Hydrogen in a spherical cavity with a harmonic potential: Temple and Lehmann bounds

In atomic units, H = −½∇² − 1/r + 2r² acts in the 3D continuum region r < 1.5, with ψ = 0 at r = 1.5. Enclose E, the lowest level with ℓ = 2. Levels are counted within that sector.

Bounds, including intermediate ones, are rounded outwards (lower ones down, upper ones up). Gaps and percentages come from the printed numbers.

If E < ρ ≤ E₂, the second level, then (H − E)(H − ρ) ≥ 0. That gives Temple's E ≥ ⟨H⟩ − variance/(ρ − ⟨H⟩) whenever ⟨H⟩ < ρ. The term 2r² is at least 0. Removing the wall at r = 1.5 lowers every level, to the Coulomb level n = 2 + 2 = 4, so E₂ ≥ −1²/(2·4²) = −0.03125. A share 0.055 of the kinetic energy holds −1/r above its level n = 3, −(1/18)/0.055. The other 0.945 sees the empty cavity, whose second level exceeds 18.38, so E₂ ≥ 0.945·18.38 − (1/18)/0.055 ≥ 16.35. The tangent 1/r ≤ (19/32)/r² + 8/19 turns the empty cavity's Bessel order 5/2 into 9/4. That function's second positive zero exceeds 8.757, so E₂ ≥ 8.757²/4.5 − 8/19 ≥ 16.62. Rounding down, take ρ = 16.

Put r = 1.5x and write the radial function as r² f(x). On 0 < x < 1,
  Hf = [−4x f″ − 24f′ − (12 − 81x³)f]/(18x).
The measure is x⁶ dx, and f needs f(1) = 0. The first three basis functions are
  f₁ = 1 − x,  Hf₁ = (2/3)/x + 2/3 + (9/2)x² − (9/2)x³
  f₂ = x − x²,  Hf₂ = −(4/3)/x + 22/9 + (2/3)x + (9/2)x³ − (9/2)x⁴
  f₃ = x² − x³,  Hf₃ = −28/9 + (14/3)x + (2/3)x² + (9/2)x⁴ − (9/2)x⁵
i, j | ⟨fᵢ, fⱼ⟩ | ⟨fᵢ, Hfⱼ⟩ | ⟨Hfᵢ, Hfⱼ⟩
1, 1 | 1/252 | 73/1980 | 512573/1081080
1, 2 | 1/360 | 2327/83160 | 2872489/6486480
2, 2 | 1/495 | 18481/810810 | 104833/231660
1, 3 | 1/495 | 47/2145 | 226601/540540
2, 3 | 1/660 | 61049/3243240 | 35332079/77837760
3, 3 | 1/858 | 6569/405405 | 62796229/132324192

Alone, f₁ has ⟨H⟩ = 511/55 ≈ 9.291 and variance 33.16. Subtracting 33.16/6.709 ≈ 4.943 gives E ≥ 4.34.
The 2×2 secular equation 27027ε² − 851822ε + 5156251 = 0 has roots 8.1722 and 23.346 (rounded up), so E ≤ 8.1722. Lehmann's vector, which maximizes the Temple bound, is near
  f = 9f₁ − 7f₂ = 9 − 16x + 7x²,
  Hf = (46/3)/x − 100/9 − (14/3)x + (81/2)x² − 72x³ + (63/2)x⁴,
with ⟨H⟩ = 468223/57096 ≈ 8.2006 and variance 0.6348. Subtracting 0.6348/7.799 ≈ 0.0814 gives E ≥ 8.1192.
The 3×3 secular equation ε³ − 73.8022ε² + 1417.20ε − 7197.21 ≈ 0 has roots 8.1690, 18.821 and 46.813 (rounded up), so E ≤ 8.1690. Lehmann's vector is near
  f = 6f₁ − 7f₂ + 2f₃ = 6 − 13x + 9x² − 2x³,
  Hf = (40/3)/x − 58/3 + (14/3)x + (85/3)x² − (117/2)x³ + (81/2)x⁴ − 9x⁵,
with ⟨H⟩ = 42505/5199 ≈ 8.17561 and variance 0.4009. Subtracting 0.4009/7.824 ≈ 0.05124 gives E ≥ 8.1243.

More polynomials close the gap, which is given relative to Δ = E₂ − E ≈ 10.5:
functions | Ritz upper | Temple with Ritz's vector | Lehmann lower | gap/Δ | seconds
1 | 9.3 | 4.3 | 4.3 | 0.48 | 0.002
2 | 8.173 | 8.011 | 8.119 | 0.0051 | 0.003
3 | 8.169 | 8.091 | 8.129 | 0.0038 | 0.005
4 | 8.1617 | 8.1546 | 8.1593 | 2.3e-4 | 0.005
6 | 8.161391 | 8.161332 | 8.161368 | 2.2e-6 | 0.01
8 | 8.161389412 | 8.161389240 | 8.161389348 | 6.1e-9 | 0.01

The lower bound that each floor gives, with three functions (the last is min Hψ/ψ for a polynomial with one node):
floor | ρ | Lehmann
free atom | −0.03125 | no bound
shared kinetic energy | 16.35 | 8.1311
inverse-square tangent | 16.62 | 8.1324
local energy | 18.7 | 8.1409
At ρ = 16, raising the lower bound from 8.129 to 8.161389348 closes 81% of the 3-function gap.

The sector's lowest level of H + gr² is concave in g, with slope ⟨r²⟩. Local-energy bounds put it above 8.25219 at g = 0.1, above 8.07029 at g = −0.1 and below 8.16139 at g = 0. The two chords give 0.9080 ≤ ⟨r²⟩ ≤ 0.9110.